Checking a proposed bound for six Majorana fermions with nine couplings

The γᵢ are Hermitian, with γᵢγⱼ + γⱼγᵢ = 2δᵢⱼ, and act on 8 states, of both fermion parities. A string is a Hermitian product such as iγ₁γ₂, and squares to 1. A bound on the lowest eigenvalue E₀ is claimed by adding the numbered lines. Is the proof sound, and is the claim true?
  (a) H = −iγ₁γ₂ − iγ₁γ₃ − iγ₁γ₅ + γ₁γ₂γ₃γ₄ − γ₁γ₂γ₄γ₆ + γ₁γ₂γ₅γ₆ + γ₁γ₃γ₄γ₅ − γ₂γ₃γ₄γ₆ + γ₂γ₄γ₅γ₆
    (1) −iγ₁γ₂ − iγ₁γ₃ − iγ₁γ₅ ≥ −√3, as these anticommute
    (2) γ₁γ₂γ₃γ₄ + γ₁γ₃γ₄γ₅ ≥ −√2, as these anticommute
    (3) −γ₁γ₂γ₄γ₆ − γ₂γ₃γ₄γ₆ + γ₂γ₄γ₅γ₆ ≥ −√3, as these anticommute
    (4) γ₁γ₂γ₅γ₆ ≥ −1
    Claim: E₀ ≥ −1 − √2 − 2√3
  (b) H = −iγ₁γ₂ + iγ₁γ₃ − iγ₁γ₅ − γ₁γ₂γ₃γ₄ − γ₁γ₂γ₄γ₆ + γ₁γ₂γ₅γ₆ − γ₁γ₃γ₄γ₅ + γ₂γ₃γ₄γ₆ − γ₂γ₄γ₅γ₆
    (1) γ₁γ₂γ₅γ₆ − γ₁γ₃γ₄γ₅ + γ₂γ₃γ₄γ₆ ≥ −1, as the strings commute, and their product keeps the three terms from all being negative
    (2) −iγ₁γ₂ + iγ₁γ₃ ≥ −√2, as these anticommute
    (3) −γ₁γ₂γ₃γ₄ ≥ −1
    (4) −iγ₁γ₅ − γ₁γ₂γ₄γ₆ − γ₂γ₄γ₅γ₆ ≥ −√3, as these anticommute
    Claim: E₀ ≥ −2 − √2 − √3
  (c) H = 4iγ₁γ₂ − 4iγ₁γ₃ − 3iγ₁γ₅ − γ₁γ₂γ₃γ₄ + 3γ₁γ₂γ₄γ₆ + 4γ₁γ₂γ₅γ₆ + 3γ₁γ₃γ₄γ₅ + γ₂γ₃γ₄γ₆ − 2γ₂γ₄γ₅γ₆
    (1) 4γ₁γ₂γ₅γ₆ + 3γ₁γ₃γ₄γ₅ + γ₂γ₃γ₄γ₆ ≥ −6, as one term is frustrated
    (2) 4iγ₁γ₂ − 4iγ₁γ₃ − 3iγ₁γ₅ + 3γ₁γ₂γ₄γ₆ ≥ −5√2, as these anticommute
    (3) −γ₁γ₂γ₃γ₄ ≥ −1
    (4) −2γ₂γ₄γ₅γ₆ ≥ −2
    Claim: E₀ ≥ −9 − 5√2

Proved bounds are rounded outwards (lower ones down, upper ones up). Percentages come from the rounded numbers as printed.

(a) Line by line:
(1) (−iγ₁γ₂ − iγ₁γ₃ − iγ₁γ₅)² = 3, so the minimum is −√3.
(2) (γ₁γ₂γ₃γ₄ + γ₁γ₃γ₄γ₅)² = 2, so the minimum is −√2.
(3) (−γ₁γ₂γ₄γ₆ − γ₂γ₃γ₄γ₆ + γ₂γ₄γ₅γ₆)² = 3, so the minimum is −√3.
(4) (γ₁γ₂γ₅γ₆)² = 1, so the minimum is −1.
The left sides add up to H. So the proof is sound, and E₀ ≥ −1 − √2 − 2√3 ≥ −5.8784.

For an upper bound, start from the state with iγ₃γ₄ = iγ₁γ₅ = 1, iγ₂γ₆ = −1. With c = cos θ and s = sin θ, U = exp(iθG/2) has U†PU = cP + i·sPG if P anticommutes with G. Apply U in turn for
  G = iγ₂γ₅, c₁ = 4/5, s₁ = −3/5
  G = iγ₄γ₅, c₂ = 24/25, s₂ = 7/25
Only products of the fixed strings have nonzero means in the starting state, so ⟨iγ₁γ₂⟩ = −s₁ = 3/5, ⟨iγ₁γ₃⟩ = ⟨γ₂γ₄γ₅γ₆⟩ = 0, ⟨iγ₁γ₅⟩ = ⟨γ₂γ₃γ₄γ₆⟩ = c₁c₂ = 96/125, ⟨γ₁γ₂γ₃γ₄⟩ = s₁c₂ = −72/125, ⟨γ₁γ₂γ₄γ₆⟩ = s₂ = 7/25, ⟨γ₁γ₂γ₅γ₆⟩ = −c₂ = −24/25, ⟨γ₁γ₃γ₄γ₅⟩ = −c₁ = −4/5. This gives ⟨H⟩ = −3/5 − 96/125 − 72/125 − 7/25 − 24/25 − 4/5 − 96/125 = −4.752.

Hence −5.8784 ≤ E₀ ≤ −4.752, a gap of 24% of the trial energy's depth below the spectrum's mean (at 0). Numerically (uncertified) E₀ ≈ −4.7588, so the lower bound has over 99% of the slack.

(b) Line by line:
(1) (γ₁γ₂γ₅γ₆)(−γ₁γ₃γ₄γ₅) = −γ₂γ₃γ₄γ₆, so when the first two terms are negative the third is negative too. The least value is −3, not −1.
(2) (−iγ₁γ₂ + iγ₁γ₃)² = 2, so the minimum is −√2.
(3) (−γ₁γ₂γ₃γ₄)² = 1, so the minimum is −1.
(4) (−iγ₁γ₅ − γ₁γ₂γ₄γ₆ − γ₂γ₄γ₅γ₆)² = 3, so the minimum is −√3.
The left sides add up to H. With line (1) corrected, the argument proves only E₀ ≥ −3 − √2 − 1 − √3 = −4 − √2 − √3 ≥ −7.1463, against the claimed −2 − √2 − √3 ≈ −5.1463.

For an upper bound, start from the state with iγ₃γ₄ = iγ₂γ₆ = −1, iγ₁γ₅ = 1. Apply U in turn for
  G = iγ₂γ₅, c₁ = 4/5, s₁ = −3/5
  G = iγ₁γ₄, c₂ = 15/17, s₂ = 8/17
  G = iγ₄γ₅, c₃ = 24/25, s₃ = 7/25
Then ⟨iγ₁γ₂⟩ = −s₁c₂ = 9/17, ⟨iγ₁γ₃⟩ = −s₂ = −8/17, ⟨iγ₁γ₅⟩ = c₁c₂c₃ = 288/425, ⟨γ₁γ₂γ₃γ₄⟩ = −s₁c₃ = 72/125, ⟨γ₁γ₂γ₄γ₆⟩ = c₂s₃ = 21/85, ⟨γ₁γ₂γ₅γ₆⟩ = −c₂c₃ = −72/85, ⟨γ₁γ₃γ₄γ₅⟩ = c₁ = 4/5, ⟨γ₂γ₃γ₄γ₆⟩ = −c₁c₂c₃ = −288/425, ⟨γ₂γ₄γ₅γ₆⟩ = s₂ = 8/17. This gives ⟨H⟩ = −9/17 − 8/17 − 288/425 − 72/125 − 21/85 − 72/85 − 4/5 − 288/425 − 8/17 = −5.296. That is below the claimed bound, so the claim is false.

Hence −7.1463 ≤ E₀ ≤ −5.296, a gap of 35% of the trial energy's depth below the spectrum's mean (at 0). Numerically E₀ ≈ −5.3117, so the lower bound has over 99% of the slack.

(c) Line by line:
(1) (γ₁γ₂γ₅γ₆)(γ₁γ₃γ₄γ₅) = γ₂γ₃γ₄γ₆, so when the first two terms are negative the third is positive. The cheapest term to give up leaves −6.
(2) iγ₁γ₂ and γ₁γ₂γ₄γ₆ commute, and leave the cross term 2(4iγ₁γ₂)(3γ₁γ₂γ₄γ₆) = −24iγ₄γ₆. The square is 50 − 24iγ₄γ₆, so the minimum is −√74, not −5√2.
(3) (−γ₁γ₂γ₃γ₄)² = 1, so the minimum is −1.
(4) (−2γ₂γ₄γ₅γ₆)² = 4, so the minimum is −2.
The left sides add up to H. With line (2) corrected, the argument proves only E₀ ≥ −6 − √74 − 1 − 2 = −9 − √74 ≥ −17.6024, against the claimed −9 − 5√2 ≈ −16.0711.

For an upper bound, start from the state with iγ₁γ₂ = iγ₅γ₆ = −1, iγ₃γ₄ = 1. Apply U in turn for
  G = iγ₂γ₅, c₁ = 21/29, s₁ = −20/29
  G = iγ₁γ₄, c₂ = 4/5, s₂ = 3/5
  G = iγ₄γ₅, c₃ = 12/13, s₃ = −5/13
Then ⟨iγ₁γ₂⟩ = −c₁c₂ = −84/145, ⟨iγ₁γ₃⟩ = ⟨γ₂γ₄γ₅γ₆⟩ = s₂ = 3/5, ⟨iγ₁γ₅⟩ = ⟨γ₂γ₃γ₄γ₆⟩ = −s₁c₂c₃ = 192/377, ⟨γ₁γ₂γ₃γ₄⟩ = c₁c₃ = 252/377, ⟨γ₁γ₂γ₄γ₆⟩ = c₂s₃ = −4/13, ⟨γ₁γ₂γ₅γ₆⟩ = −c₂c₃ = −48/65, ⟨γ₁γ₃γ₄γ₅⟩ = s₁ = −20/29. This gives ⟨H⟩ = 4·(−84/145) − 4·(3/5) − 3·(192/377) − 252/377 + 3·(−4/13) + 4·(−48/65) + 3·(−20/29) + 192/377 − 2·(3/5) ≤ −13.5501. That does not contradict the claim.

On any set of mutually anticommuting strings P, Σ⟨P⟩² ≤ 1, because the operator Σ⟨P⟩P has the mean Σ⟨P⟩² and squares to that same number. These inequalities can be added with weights. The weighted sets
  6 × {iγ₁γ₂, iγ₁γ₃, iγ₁γ₅}
  2 × {iγ₁γ₂, γ₁γ₃γ₄γ₅}
  3 × {γ₁γ₂γ₃γ₄, γ₁γ₃γ₄γ₅}
  2 × {iγ₁γ₂, iγ₁γ₃, γ₂γ₃γ₄γ₆}
  3 × {iγ₁γ₃, γ₁γ₂γ₄γ₆, γ₁γ₂γ₅γ₆}
  5 × {γ₁γ₂γ₄γ₆, γ₁γ₂γ₅γ₆, γ₂γ₄γ₅γ₆}
add up to 10⟨iγ₁γ₂⟩² + 11⟨iγ₁γ₃⟩² + 6⟨iγ₁γ₅⟩² + 3⟨γ₁γ₂γ₃γ₄⟩² + 8⟨γ₁γ₂γ₄γ₆⟩² + 8⟨γ₁γ₂γ₅γ₆⟩² + 5⟨γ₁γ₃γ₄γ₅⟩² + 2⟨γ₂γ₃γ₄γ₆⟩² + 5⟨γ₂γ₄γ₅γ₆⟩² ≤ 21. By Cauchy–Schwarz, with each squared coupling divided by its coefficient in that sum,
  ⟨H⟩² ≤ 21·(16/10 + 16/11 + 9/6 + 1/3 + 9/8 + 16/8 + 9/5 + 1/2 + 4/5) = 102683/440,
so E₀ ≥ −15.2765. The claim is true, though its proof was not sound.

Hence −15.2765 ≤ E₀ ≤ −13.5501, a gap of 13% of the trial energy's depth below the spectrum's mean (at 0). Numerically E₀ ≈ −13.6380, so the lower bound has 95% of the slack.